Bound states of a network with ten attractive vertices and two leads

The wires are BE, CD, CM, DF, DG, HK, IL of length 1; AB, DE, FK, GJ, HI, IJ, JM of length 2; AC, EH of length 3. Half-infinite leads start at K and M. A continuous ψ has the energy ∫ψ′² + Σαψ(vertex)², with α = −3/2 at C, D, F, G, I and M; α = −1 at A, E and K; α = −1/2 at B; α = 0 at H, J and L. Count the levels λ = −κ² below the continuum, and bound them.

Bounds on λ and κ are rounded outwards (lower ones down, upper ones up), and for the supersolution κ coth κℓ is rounded down and κ/sinh κℓ up. Percentages and factors come from the printed bounds, and are rounded up.

For given vertex values, named after the vertices, the least energy is approached with ψ linear on the wires and nearly constant on the leads:

−A²/6 + B² + 5C²/6 + 2D² + 5E²/6 + 11H²/6 + I²/2 + 3J²/2 + K²/2 + L² − AB − 2AC/3 − 2BE − 2CD − 2CM − DE − 2DF − 2DG − 2EH/3 − FK − GJ − HI − 2HK − IJ − 2IL − JM
= (L − I)² − (1/6)(A + 3B + 2C)² + (5/2)(B + 2C/5 − 2E/5)² − (1/2)(I + H + J)² + (1/2)(K − F − 2H)² − (1/2)(F + 2D + 2H)² + (11/10)(C − 10D/11 + 4E/11 − 10M/11)² + (19/66)(E − 9D/19 − 22H/19 + 24M/19)² + (115/38)(D − 38G/115 + 14H/23 − 28M/115)² − (38/115)(G − 35H/19 + 115J/76 + 14M/19)² + (37/19)(H − 8J/37 + 8M/37)² + (789/296)(J − 4M/263)² − (384/263)M².

With five negative squares, there are exactly five negative levels.

Cutting every wire at its midpoint lowers all levels, and forcing ψ = 0 at a vertex's neighbours raises the lowest. Either way, each attractive vertex is left at the centre of a star, whose κ solves one equation.

vertex | cut star | pinned star
A | κ[tanh(κ) + tanh(3κ/2)] = 1, κ ≤ 0.714 | κ[coth(2κ) + coth(3κ)] = 1, κ ≥ 0.323
B | κ[tanh(κ/2) + tanh(κ)] = 1/2, κ ≤ 0.602 | unbound: Σ1/ℓ = 3/2 ≥ 1/2
C | κ[2 tanh(κ/2) + tanh(3κ/2)] = 3/2, κ ≤ 0.884 | unbound: Σ1/ℓ = 7/3 ≥ 3/2
D | κ[3 tanh(κ/2) + tanh(κ)] = 3/2, κ ≤ 0.818 | unbound: Σ1/ℓ = 7/2 ≥ 3/2
E | κ[tanh(κ/2) + tanh(κ) + tanh(3κ/2)] = 1, κ ≤ 0.627 | unbound: Σ1/ℓ = 11/6 ≥ 1
F, G | κ[tanh(κ/2) + tanh(κ)] = 3/2, κ ≤ 1.133 | unbound: Σ1/ℓ = 3/2 ≥ 3/2
I | κ[tanh(κ/2) + 2 tanh(κ)] = 3/2, κ ≤ 0.845 | unbound: Σ1/ℓ = 2 ≥ 3/2
K | κ[1 + tanh(κ/2) + tanh(κ)] = 1, κ ≤ 0.562 | unbound: Σ1/ℓ = 3/2 ≥ 1
M | κ[1 + tanh(κ/2) + tanh(κ)] = 3/2, κ ≤ 0.752 | unbound: Σ1/ℓ = 3/2 ≥ 3/2

So −1.29 ≤ λ₁ ≤ −0.104.

For given vertex values, the least energy plus κ²∫ψ² is a quadratic form. Its matrix Q has the diagonal α + κ×(leads) + Σκ coth κℓ and the off-diagonals −κ/sinh κℓ. At κ = 0.89, (κ coth κℓ, κ/sinh κℓ) is (1.251, 0.880) for ℓ = 1; (0.942, 0.309) for ℓ = 2; (0.898, 0.124) for ℓ = 3. Rounded down and applied to (3, 3, 11, 15, 4, 21, 21, 2, 3, 4, 4, 3, 7), Q gives

A: 0.840×3 − 0.309×3 − 0.124×11 = 0.229
B: 1.693×3 − 0.309×3 − 0.880×4 = 0.632
C: 1.900×11 − 0.124×3 − 0.880×(15 + 7) = 1.168
D: 3.195×15 − 0.880×(11 + 21 + 21) − 0.309×4 = 0.049
E: 2.091×4 − 0.880×3 − 0.309×15 − 0.124×2 = 0.841
F: 0.693×21 − 0.880×15 − 0.309×4 = 0.117
G: 0.693×21 − 0.880×15 − 0.309×4 = 0.117
H: 3.091×2 − 0.124×4 − 0.309×3 − 0.880×4 = 1.239
I: 1.635×3 − 0.309×(2 + 4) − 0.880×3 = 0.411
J: 2.826×4 − 0.309×(21 + 3 + 7) = 1.725
K: 2.083×4 − 0.309×21 − 0.880×2 = 0.083
L: 1.251×3 − 0.880×3 = 1.113
M: 1.583×7 − 0.880×11 − 0.309×4 = 0.165

Such a positive vector with no negative row (a supersolution) makes Q positive semidefinite, so λ₁ ≥ −0.7921. In general Q has one negative pivot for each level below −κ². Take the pivots from A to M.

At κ = 0.878 they are 0.819, 1.56, 1.86, 2.75, 1.52, 0.386, 0.167, 3.05, 1.58, 2.15, 1.09, 0.729, 0.0053, and at 0.877 the negative one is M's −0.064, so −0.7709 ≤ λ₁ ≤ −0.7691.
At κ = 0.574 they are 0.314, 0.788, 1.09, 1.70, −0.095, 1.34, 0.548, 2.27, 0.940, 1.65, 0.751, 0.054, 0.012, and at 0.573 the negative ones are E's −0.11 and M's −0.0054, so −0.3295 ≤ λ₂ ≤ −0.3283.
At κ = 0.559 they are 0.292, 0.722, 1.02, 1.61, −0.392, 0.278, 0.277, 2.02, 0.905, 1.27, 0.584, −0.0085, 0.311, and at 0.558 the negative ones are E's −0.42, L's −0.016 and M's −0.055, so −0.3125 ≤ λ₃ ≤ −0.3113.
At κ = 0.504 they are 0.214, 0.402, 0.436, 0.298, −31.1, −0.133, 0.924, 2.32, 0.823, 1.55, 0.447, −0.212, 0.0051, and at 0.503 the negative ones are E's −56, F's −0.14, L's −0.22 and M's −0.0030, so −0.2541 ≤ λ₄ ≤ −0.2530.
At κ = 0.39 they are 0.071, −1.75, 1.74, 1.70, 1.13, −0.413, 0.348, 2.06, 0.646, 0.885, −0.560, −0.899, 0.0018, and at 0.389 the negative ones are B's −1.8, F's −0.42, K's −0.58, L's −0.91 and M's −0.0066, so −0.15210 ≤ λ₅ ≤ −0.15132.

Against those upper bounds, κ² of the deepest cut stars overstates the binding energies by at most 67%, a factor of 4.0, a factor of 2.6, a factor of 2.9 and a factor of 4.5, and the supersolution, with κ set just above the numerical ground state's, overstates the first by at most 3.0%.